Ground-state bootstrap of two coupled Kerr oscillators

Bosonic modes a and b have, with no cut-off on the number of quanta,
  H = a†²a² + 2a†a + 2b†²b² − 3b†b + (a†b† + ab) + 0.5(a†²b² + b†²a²).
Bound its lowest eigenvalue E₀ on both sides.

Bounds, including derived ones, are rounded outwards (lower ones down, upper ones up). Widths, growth factors and percentages come from the printed numbers, and keep two significant digits.

H conserves a†a − b†b modulo 4. Means are taken in a ground state, averaged over all phase rotations that fix H and complex conjugation, so they are real. The equations of motion are
  [a, H] = 2a†a² + a†b² + 2a + b†
  [b, H] = b†a² + 4b†b² + a† − 3b
Stationarity, ⟨[O, H]⟩ = 0, gives
  O = ab: ⟨b†a³⟩ + 2⟨a†a²b⟩ + 4⟨b†ab²⟩ + ⟨b†³a⟩ + ⟨a†a⟩ − ⟨ab⟩ + ⟨b†b⟩ + 1 = 0
  O = b†²a²: 4⟨a†b†²a³⟩ − 2⟨a†²b†a²b⟩ − 8⟨b†³a²b⟩ + 2⟨a†b†²ab²⟩ − ⟨a†²a²⟩ − 2⟨b†a³⟩ + 8⟨b†²a²⟩ + 2⟨b†³a⟩ + ⟨b†²b²⟩ = 0
No operator lowers the ground energy, so ⟨O†[H, O]⟩ ≥ 0:
  O = a: −2⟨a†²a²⟩ − ⟨b†²a²⟩ − 2⟨a†a⟩ − ⟨ab⟩ ≥ 0
  O = a†: 2⟨a†²a²⟩ + ⟨b†²a²⟩ + 6⟨a†a⟩ + ⟨ab⟩ + 2 ≥ 0
  O = b: −⟨b†²a²⟩ − 4⟨b†²b²⟩ − ⟨ab⟩ + 3⟨b†b⟩ ≥ 0
  O = b†: ⟨b†²a²⟩ + 4⟨b†²b²⟩ + ⟨ab⟩ + 5⟨b†b⟩ − 3 ≥ 0
  O = a†a: −2⟨b†²a²⟩ − ⟨ab⟩ ≥ 0
  O = a†b: −⟨a†b†²a³⟩ + 2⟨a†²b†a²b⟩ + ⟨b†³a²b⟩ − 4⟨a†b†²ab²⟩ − ⟨a†a²b⟩ − ⟨b†²a²⟩ + 9⟨a†b†ab⟩ + ⟨b†ab²⟩ − 4⟨b†²b²⟩ − 2⟨ab⟩ + 5⟨b†b⟩ ≥ 0

A product of two consecutive integers is nonnegative, so it may be subtracted:
  H − 0.000786(a†a − 1)(a†a − 2) − 0.709(b†b − 1)(b†b − 2) − 0.00123(b†b − 2)(b†b − 3) − 0.00111(a†a + b†b − 1)(a†a + b†b − 2) − 0.00079(a†a + b†b − 2)(a†a + b†b − 3) = 0.997314a†²a² + 0.5(a†²b² + b†²a²) − 0.0038a†b†ab + 1.28787b†²b² + 2.006952a†a + (a†b† + ab) − 1.5717b†b − 1.433912
This equals −3.9 + Σ v†Gv, where the positive pivots of G's Gaussian elimination show that it is a sum of squares:
  v = (ab, b†b, a†a, a†b†, 1), G = [0.562, −0.189, 0.0554, 0, 0.73; −0.189, 1.01, −0.30225, 0.189, −1.3727; 0.0554, −0.30225, 0.0953, −0.0554, 0.411476; 0, 0.189, −0.0554, 0.0387, −0.2256; 0.73, −1.3727, 0.411476, −0.2256, 2.302388], pivots ≈ 0.56, 0.95, 0.0048, 6.4×10⁻⁴, 0.0097
    v†Gv = 0.0953a†²a² − 0.0038a†b†ab + 1.01b†²b² + 0.956952a†a + 0.638(a†b† + ab) − 1.6967b†b + 2.341088
  v = (a, b†), G = [1.05, 0.362; 0.362, 0.125], pivots ≈ 1.1, 2.0×10⁻⁴
    v†Gv = 1.05a†a + 0.362(a†b† + ab) + 0.125b†b + 0.125
  v = (b², a²), G = [0.27787, 0.5; 0.5, 0.902014], pivots ≈ 0.28, 0.0023
    v†Gv = 0.902014a†²a² + 0.5(a†²b² + b†²a²) + 0.27787b†²b²
So E₀ ≥ −3.9. With squares only, the optimum has ⟨(b†b − 1)(b†b − 2)⟩ = −0.068, which no whole number of quanta allows. Imposing the sign of such products, near the mean numbers that diagonalization gives for the Kerr modes and their total, closes 11% of its distance from the best upper bound found below.

By themselves, squares O†O with O above degree 2 add nothing, since their leading terms can't cancel. They count in the rows that impose both ⟨O†O⟩ ≥ 0 and ⟨O†[H, O]⟩ ≥ 0, which do not use the products. The table has the least and greatest ⟨H⟩ that the constraints allow, for all O up to a degree, from exactly checked semidefinite duals. The width between them is relative to 1.97, the best upper bound's gain over the best coherent state, whose energy is about −1.711.

constraints | free moments | lower | upper | width | seconds
squares only | 14 | −3.896 | none | — | 0.05
squares and such products | 14 | −3.873 | none | — | 0.08
both, degree 2 | 22 | −3.896 | −1.08 | 1.4 | 0.1
both, degree 3 | 47 | −3.718 | −3.10 | 0.31 | 0.3
both, degree 4 | 80 | −3.68528644 | −3.6840 | 6.5×10⁻⁴ | 2
both, degree 5 | 130 | −3.68528628 | −3.68528627 | 5.1×10⁻⁹ | 12

A trial state with 30 oscillator states a mode gives E₀ ≤ −3.68528627. With constraints left out at degree 4, each bound's distance from the opposite end of the best interval, [−3.68528628, −3.68528627], grows by the factor in brackets:

restriction | lower | upper
O above degree 2 only annihilates | −3.769 (×4.9×10⁵) | −2.87 (×630)
O above degree 2 has at most one creation operator | −3.68624 (×5600) | −3.52 (×130)
no O above degree 2 mixes modes | −3.723 (×2.2×10⁵) | −2.49 (×930)
⟨O†[H, O]⟩ ≥ 0 only to degree 3, stationarity kept | −3.68528644 (×1.0) | −3.6840 (×1.0)
⟨O†O⟩ only to degree 3 | −3.6906 (×31000) | −3.53 (×120)

With ⟨H⟩ at most the trial state's energy, the constraints bound other means, beside uncertified values.

mean of | certified at degree 4 | an optimum with squares only
a†a | [0.21890, 0.21891] | 0.21
b†b | [1.20599, 1.20601] | 1.43
a†²a² | [0.04613, 0.04614] | 0.21
a†b† + ab | [−1.32316, −1.32315] | −1.41
a†b†ab | [0.44052, 0.44054] | 0.52

The best coherent state, rounded to a = −0.4 − 0.4i and b = 0.7 − 0.7i, gives E₀ ≤ −1.710. On the Fock states |0, 1⟩, |1, 2⟩, |2, 3⟩, |3, 0⟩, |4, 1⟩,
  H = [−3, √2, 0, 0, 0; √2, 0, √6, √3, 0; 0, √6, 9, 0, 3√2; 0, √3, 0, 12, 2; 0, 0, 3√2, 2, 17],
and the vector (1, −0.48, 0.1, 0.06, −0.03) gives E₀ ≤ −3.6763. The ratio ⟨a†²a²⟩/⟨a†a⟩² is in [0.9626, 0.9630], so the number distribution is narrower than Poisson's. The covariance of a†a and b†b is positive, in [0.17651, 0.17655].